Magnetization steps of spins 1/2 on a 12-site fragment of the simple cubic lattice

All 12 sites have spin s = 1/2. H = Σ J Sᵢ·Sⱼ over 17 bonds:
J = 1 on 1–2, 1–4, 2–3, 2–5, 3–6, 4–5, 4–7, 4–10, 5–6, 5–8, 5–11, 6–9, 6–12, 7–8, 8–9, 10–11, 11–12
Bound the lowest energy E(S) of each total spin. With M the total Sᶻ, which M are provably the ground state's in H − hM?

Bounds on E(S) are rounded outwards (lower ones down, upper ones up). Gaps, steps and percentages come from the printed numbers.

The polarized state has E(6) = 17×0.25 = 4.25. A magnon Σ uᵢS⁻ᵢ lowers this by ε if εuᵢ = Σⱼ J sⱼ(uᵢ − uⱼ). Here Σⱼ J sⱼ is 1 on {1,3,7,9,10,12}, 1.5 on {2,8,11}, 2 on {4,6} and 2.5 on {5}, which leads to ε(ε − 1/2)³(ε − 1)²(ε − 3/2)(ε − 2)³(ε − 5/2)(ε − 7/2) = 0. The largest ε is 3.5. Magnons are bosons whose hard cores and SᶻSᶻ repulsion (J > 0) only raise the energy, so E(6 − k) ≥ 4.25 − 3.5k, and ε is the saturation field. A mode with this ε has u = 6 on {5}, 1 on {1,3,7,9,10,12}, −2 on {2,8,11} and −3 on {4,6}.

For S = 3, split H − (63/29)M into solvable pieces and their symmetry images, whose minima add up to a lower bound. S(A) sums the spins on the sites A, and a ⊗ b → c gives the sizes of two spins and of their sum. M′ is a piece's own M:
  (15/29) S₁·S₂ − (15/29)M′ is least at 1/2 ⊗ 1/2 → 0: (15/29)×(−3/4) − (15/29)×0 = −45/116; likewise S₂·S₃, S₇·S₈, S₈·S₉, S₁₀·S₁₁ and S₁₁·S₁₂
  (9/29) S₂·S₅ − (9/29)M′ is least at 1/2 ⊗ 1/2 → 0: (9/29)×(−3/4) − (9/29)×0 = −27/116; likewise S₅·S₈ and S₅·S₁₁
  (8/29) S₂·S(1,3) − (12/29)M′ is least at 1/2 ⊗ 1 → 1/2: (8/29)×(−1) − (12/29)×(1/2) = −14/29; likewise S₈·S(7,9) and S₁₁·S(10,12)
  (10/29) S₄·S(1,7) − (15/29)M′ is least at 1/2 ⊗ 1 → 1/2: (10/29)×(−1) − (15/29)×(1/2) = −35/58; likewise S₄·S(1,10), S₄·S(7,10), S₆·S(3,9), S₆·S(3,12) and S₆·S(9,12)
  (3/29) S₄·S(1,5,7,10) is least at 1/2 ⊗ 2 → 3/2: (3/29)×(−3/2) = −9/58; likewise S₆·S(3,5,9,12)
  (8/29) S₅·S(2,4,6,8,11) is least at 1/2 ⊗ 5/2 → 2: (8/29)×(−7/4) = −14/29
  (6/29) S(1,5)·S(2,4) − (6/29)M′ is least at 1 ⊗ 1 → 0: (6/29)×(−2) − (6/29)×0 = −12/29 [6 images]
Bonds in several pieces get their full J: 15/29 + 8/29 + 6/29 = 1 on 1–2; 2×10/29 + 6/29 + 3/29 = 1 on 1–4; 9/29 + 8/29 + 2×6/29 = 1 on 2–5; 8/29 + 3×6/29 + 3/29 = 1 on 4–5 (and bonds equivalent by symmetry). The pieces' fields total 3×15/29 + 12/29 + 6/29 = 63/29 on 1, 3, 7, 9, 10, 12; 2×15/29 + 12/29 + 9/29 + 2×6/29 = 63/29 on 2, 8, 11; 3×15/29 + 3×6/29 = 63/29 on 4, 6; 3×9/29 + 6×6/29 = 63/29 on 5. The sum is −6×45/116 − 3×27/116 − 3×14/29 − 6×35/58 − 2×9/58 − 14/29 − 6×12/29 = −1319/116, so at M = S, E(S) ≥ −1319/116 + (63/29)S.

A moment bound minimizes ⟨H⟩ requiring only ⟨O†O⟩ ≥ 0 for spin polynomials O of a given degree (at degree 3, scalars and vectors on connected sites), and that S² acts as S(S+1) in the moments used. From degree 2 it also uses two facts about a sector's lowest state: ⟨[H, Sᵢ·Sⱼ×Sₖ]⟩ = 0, and ⟨[O, [H, O]]⟩ ≥ 0 for O = Σ c Sᵢ·Sⱼ. At S = 3 the sizes are 13 (<0.1 s), 174 (0.1 s) and 441 (0.3 s) moments. Certified bounds on E(S), with the pieces retuned for each S:
S | multiplets | magnons ≥ | pieces ≥ | degree 1 ≥ | degree 2 ≥ | degree 3 ≥ | trial ≤
5 | 11 | 0.750 | 0.750 | −6.824 | 0.749 | 0.749 | 0.750
4 | 54 | −2.750 | −2.407 | −9.048 | −1.760 | −1.705 | −1.700
3 | 154 | −6.250 | −4.854 | −10.801 | −3.821 | −3.740 | −3.712
2 | 275 | −9.750 | −6.750 | −12.103 | −5.377 | −5.312 | −5.278
1 | 297 | −13.250 | −6.750 | −12.350 | −6.387 | −6.360 | −6.352
0 | 132 | −16.750 | −6.750 | −10.538 | −5.806 | −5.675 | −5.635

Relative to the spectrum's width, about 4.25 + 6.352 = 10.602, the worst gaps to the trial energies are 105% for magnons (at S = 0), 14% for pieces (at S = 2), 71% for degree 1 (at S = 5), 1.6% for degree 2 (at S = 0) and 0.38% for degree 3 (at S = 0).

M = S is lowest wherever its trial energy − hS is below the lower bound − hS′ of every other spin S′. That proves these steps below saturation:
  M = 1 between h = 0 and −5.312 + 6.352 = 1.04
  M = 2 between h = −5.278 + 6.36 = 1.082 and −3.74 + 5.278 = 1.538
  M = 3 between h = −3.712 + 5.312 = 1.6 and −1.705 + 3.712 = 2.007
  M = 4 between h = −1.7 + 3.74 = 2.04 and 0.75 + 1.7 = 2.45
  M = 5 between h = 0.75 + 1.705 = 2.455 and 4.25 − 0.75 = 3.5
The widest of these, at 5/6 of the full M, spans 30% of the saturation field. With the upper and lower bounds swapped, the same test shows that S = 0 is never lowest at any h ≥ 0. The graph is bipartite, so Lieb–Mattis gives S = 1 at h = 0 without any numerics.